Five protons and five neutrons in the 0h11/2 shell with a delta force: bounds on the lowest I = 6, T = 0 level

Five protons and five neutrons occupy one j = 11/2 orbit, a finite basis of 24 states. In MeV,
H = −2 n₀ − 0.51 n₁ − 0.49 n₂ − 0.21 n₃ − 0.26 n₄ − 0.16 n₅ − 0.16 n₆ − 0.15 n₇ − 0.11 n₈ − 0.18 n₉ − 0.06 n₁₀ − 0.33 n₁₁,
where n_J counts the pairs of angular momentum J = 0, …, 11 (isospin 1 for even J, 0 for odd). The pair energies are those of an attractive contact force whose spin-triplet strength is 0.5 times its singlet strength, scaled and rounded. Bound E, the lowest of the 412 levels with total spin I = 6 and isospin T = 0.

Bounds are rounded outwards (lower ones down, upper ones up), and the certificate's collected terms down. Gaps and percentages come from the printed numbers.

⟨H⟩ depends only on the mean n_J ≥ 0, so minimizing it under any conditions that every state obeys bounds E from below. There are 10·9/2 = 45 pairs, so E ≥ 45·(−2) = −90. Written as a sum over pairs, T² fixes Y = n₀ + n₂ + n₄ + n₆ + n₈ + n₁₀ at T(T + 1)/2 + 3·10·8/8 = 30. Likewise I² fixes X = 2 n₁ + 6 n₂ + 12 n₃ + 20 n₄ + 30 n₅ + 42 n₆ + 56 n₇ + 72 n₈ + 90 n₉ + 110 n₁₀ + 132 n₁₁ at I(I + 1) + 10·8·j(j + 1) = 42 + 2860 = 2902. These sum rules give −48.69, at n₀ ≈ 21.62, n₁₀ = 461/55 and n₁₁ = 15.

The square of the rank-k multipole operator (k = 2, …, 11) can't be negative. Recoupled into pairs, it is G_k = 10 + 2 Σ R_k(J) n_J ≥ 0, with R_k(J) = −12(−1)^J{11/2 11/2 J; 11/2 11/2 k} (a 6j symbol). The isovector one (k ≥ 1) is G′_k = 30 + 2 (Σ_(J even) − 3 Σ_(J odd)) R_k(J) n_J ≥ 0. The SO(5) quasi-spin Casimir gives n₀ = [(10 − v)(20 − v)/4 + t(t + 1)]/12 at seniority v and reduced isospin t. State counting allows (v, t) = (4, 1), (6, 2), (6, 0), (8, 1) and (10, 0), with n₀ = 13/6, 5/3, 7/6, 2/3 and 0, so n₀ ≤ 13/6.

Of these 22 inequalities the minimum violates twelve. Each step imposes the violated one that raises the bound most. Only the closest runners-up are named, and bounds come from the unrounded minima.
1. Imposing n₀ ≤ 13/6 gives E ≥ −19.81, at n₀ = 13/6, n₂ ≈ 20.57, n₁₀ ≈ 7.26 and n₁₁ = 15. In its place, G₅ (which was −37) would give −30.58, G₉ (which was −33) would give −31.36 and G₁₁ (which was −33) would give −31.38.
2. G₁₁ = 10 − (1352078 n₀ − 1144066 n₁ + 817190 n₂ − 490314 n₃ + 245157 n₄ − 100947 n₅ + 33649 n₆ − 8855 n₇ + 1771 n₈ − 253 n₉ + 23 n₁₀ − n₁₁)/676039 is −19.2 there. Imposing G₁₁ ≥ 0 gives E ≥ −17.66, at n₀ = 13/6, n₁ ≈ 5.99, n₂ ≈ 13.08, n₁₀ ≈ 14.75 and n₁₁ ≈ 9.01. In its place, G′₁ (which was −80) would give −17.83, G′₃ (which was −35) would give −18.12 and G₃ (which was −12) would give −18.70.
3. G′₁₁ = 30 − (1352078 n₀ + 3432198 n₁ + 817190 n₂ + 1470942 n₃ + 245157 n₄ + 302841 n₅ + 33649 n₆ + 26565 n₇ + 1771 n₈ + 759 n₉ + 23 n₁₀ + 3 n₁₁)/676039 is −20.6 there. Imposing G′₁₁ ≥ 0 gives E ≥ −16.37, at n₀ = 13/6, n₁ ≈ 2.95, n₂ ≈ 8.61, n₆ ≈ 4.31, n₈ ≈ 14.91 and n₁₁ ≈ 12.05. In its place, G₃ (which was −24) would give −16.66.
4. G′₁ = 30 − (286 n₀ − 834 n₁ + 262 n₂ − 714 n₃ + 206 n₄ − 498 n₅ + 118 n₆ − 186 n₇ − 2 n₈ + 222 n₉ − 154 n₁₀ + 726 n₁₁)/143 is −37.4 there. Imposing G′₁ ≥ 0 gives E ≥ −15.25, at n₀ = 13/6, n₁ ≈ 2.63, n₂ ≈ 8.80, n₅ ≈ 3.69, n₈ ≈ 13.33, n₁₀ ≈ 5.70 and n₁₁ ≈ 8.68. In its place, G′₂ (which was −30) would give −15.89.
5. G₃ = 10 − (6006 n₀ + 4998 n₁ + 3198 n₂ + 1006 n₃ − 1058 n₄ − 2450 n₅ − 2730 n₆ − 1722 n₇ + 294 n₈ + 2358 n₉ + 2574 n₁₀ − 2178 n₁₁)/3003 is −5.0 there. Imposing G₃ ≥ 0 gives E ≥ −15.17, at n₀ = 13/6, n₁ ≈ 2.746, n₂ ≈ 8.033, n₅ ≈ 3.542, n₆ ≈ 8.618, n₁₀ ≈ 11.183 and n₁₁ ≈ 8.712. In its place, G′₂ (which was −12) would give −15.22.
6. G₅ = 10 − (14586 n₀ + 8466 n₁ − 102 n₂ − 5950 n₃ − 5695 n₄ − 307 n₅ + 4953 n₆ + 4269 n₇ − 2445 n₈ − 5625 n₉ + 4851 n₁₀ − 1089 n₁₁)/7293 is −9.25 there. Imposing G₅ ≥ 0 gives E ≥ −14.93, at n₀ = 13/6, n₁ ≈ 3.08, n₂ ≈ 6.94, n₅ ≈ 3.12, n₆ ≈ 4.52, n₈ ≈ 10.32, n₁₀ ≈ 6.05 and n₁₁ ≈ 8.80. In its place, G′₂ (which was −5.8) would give −15.05.
7. G′₂ = 30 + (10010 n₀ − 27510 n₁ + 7562 n₂ − 15990 n₃ + 2690 n₄ + 210 n₅ − 2590 n₆ + 13314 n₇ − 5110 n₈ + 12090 n₉ − 550 n₁₀ − 18150 n₁₁)/5005 is −17.4 there. Imposing G′₂ ≥ 0 gives E ≥ −14.82, at n₀ = 13/6, n₁ ≈ 2.33, n₂ ≈ 5.62, n₄ ≈ 7.14, n₅ ≈ 4.07, n₆ ≈ 2.86, n₁₀ ≈ 12.21 and n₁₁ ≈ 8.60. In its place, G₈ (which was −1.5) would give −14.93.
8. G′₃ = 30 − (6006 n₀ − 14994 n₁ + 3198 n₂ − 3018 n₃ − 1058 n₄ + 7350 n₅ − 2730 n₆ + 5166 n₇ + 294 n₈ − 7074 n₉ + 2574 n₁₀ + 6534 n₁₁)/3003 is −2.7 there. Imposing G′₃ ≥ 0 gives E ≥ −14.79, at n₀ = 13/6, n₁ ≈ 2.56, n₂ ≈ 5.14, n₄ ≈ 7.77, n₅ ≈ 3.41, n₆ ≈ 2.75, n₇ ≈ 0.502, n₁₀ ≈ 12.17 and n₁₁ ≈ 8.53.
Now all 22 hold, and G₁₁ and G′₁₁ are no longer tight. For a certificate, subtract the conditions with rounded multipliers, collect terms, and give all 45 pairs the lowest coefficient:
H ≥ H − 1.329 (13/6 − n₀) − 0.04632 G′₁ − 0.1109 G₃ − 0.02675 G₅ − 0.02492 G′₂ − 0.01005 G′₃ − 0.1508 (Y − 30) − 0.00316 (X − 2902)
≥ 6.9996 − 0.4836 n₀ − 0.4841 n₁ − 0.4842 n₂ − 0.3944 n₃ − 0.4842 n₄ − 0.4842 n₅ − 0.4842 n₆ − 0.4842 n₇ − 0.4607 n₈ − 0.4100 n₉ − 0.4841 n₁₀ − 0.4842 n₁₁
≥ 6.9996 − 45·0.4842 ≥ −14.79.
Leaving out one group at a time, the linear program falls to −17.15 without seniority, to −16.55 without the G′_k and to −15.83 without the odd-rank G_k, and can spare the even-rank G_k.

Trial states in this sector bound E from above. One of greatest G₂, with n_J ≈ 1.05, 1.01, 4.33, 1.76, 5.80, 2.18, 5.32, 1.53, 4.16, 2.13, 9.34, 6.39, gives E ≤ −11.55. The best I = 6, T = 0 vector in 22,594 determinants (14 s), with n_J ≈ 2.10, 0.92, 3.36, 1.31, 4.50, 2.34, 5.01, 2.35, 6.29, 2.80, 8.73, 5.28, gives E ≤ −12.75. The best vector's excess of 2.04 MeV over −14.79 comes from the certificate's terms (multiplier times value in the unrounded state), led by 0.04632·10.5 for G′₁ (24%), 0.02492·16.4 for G′₂ (20%), 0.1109·3.17 for G₃ (17%), 0.0742·2.80 for n₉ (10%) and 0.0235·6.29 for n₈ (7%).

For O of the form a†a†a† (T1) or a†a†a (T2), the three-body terms of O†O + OO† ≥ 0 cancel, which leaves 61 matrix conditions on the n_J, of size ≤ 12. Step 8 violates 37, above all T2 at rank 7/2 and isospin 1/2. That one implies −18 n₀ + 8 n₁ + 7 n₂ + 23 n₃ + 20 n₄ − 3 n₅ + 7 n₆ − 10 n₇ + 20 n₈ + 92 n₉ − 23 n₁₀ − 21 n₁₁ ≥ 0, where step 8 has −282, and this cut alone gives −14.49. With all 61, a minimum (uncertified) has n_J ≈ 2.17, 1.66, 4.48, 1.20, 4.96, 1.85, 4.59, 1.49, 4.34, 2.12, 9.47, 6.68.
conditions | E ≥ | gap | time
sum rules | −48.69 | 938% | <1 ms
linear program | −14.79 | 53% | 3 ms
+ T1 | −14.51 | 46% | 30 ms
+ T2 | −13.81 | 28% | 90 ms
Gaps to the upper bound are shares of the 3.83 MeV of binding below −8.92, the mean energy of all T = 0 states. So −13.81 ≤ E ≤ −12.75 MeV, with the lower bound from the T2 row, whose own certificate isn't printed.

Nearby spins have these numbers of levels, two lower bounds and upper bound.
I | levels | linear program | + T1, T2 | E ≤
2 | 182 | −14.90 | −13.92 | −12.73
3 | 288 | −15.95 | −14.99 | −13.73
4 | 316 | −14.86 | −13.87 | −12.67
5 | 403 | −15.89 | −14.93 | −13.74
6 | 412 | −14.79 | −13.81 | −12.75
7 | 473 | −15.80 | −14.85 | −13.74
8 | 461 | −14.70 | −13.71 | −12.80
9 | 496 | −15.68 | −14.73 | −13.75
A further trial vector, of unrestricted spin, puts the lowest T = 0 level at or below −13.78. Run on all 35 possible spins, listed or not, the linear program leaves I ≤ 18 for it, the least bound among the rest being −13.67 at I = 19. Adding T1 and T2 leaves I = 1, 2, 3, 4, 5, 6, 7, 9 or 11, the least bound among the rest being −13.71 at I = 8.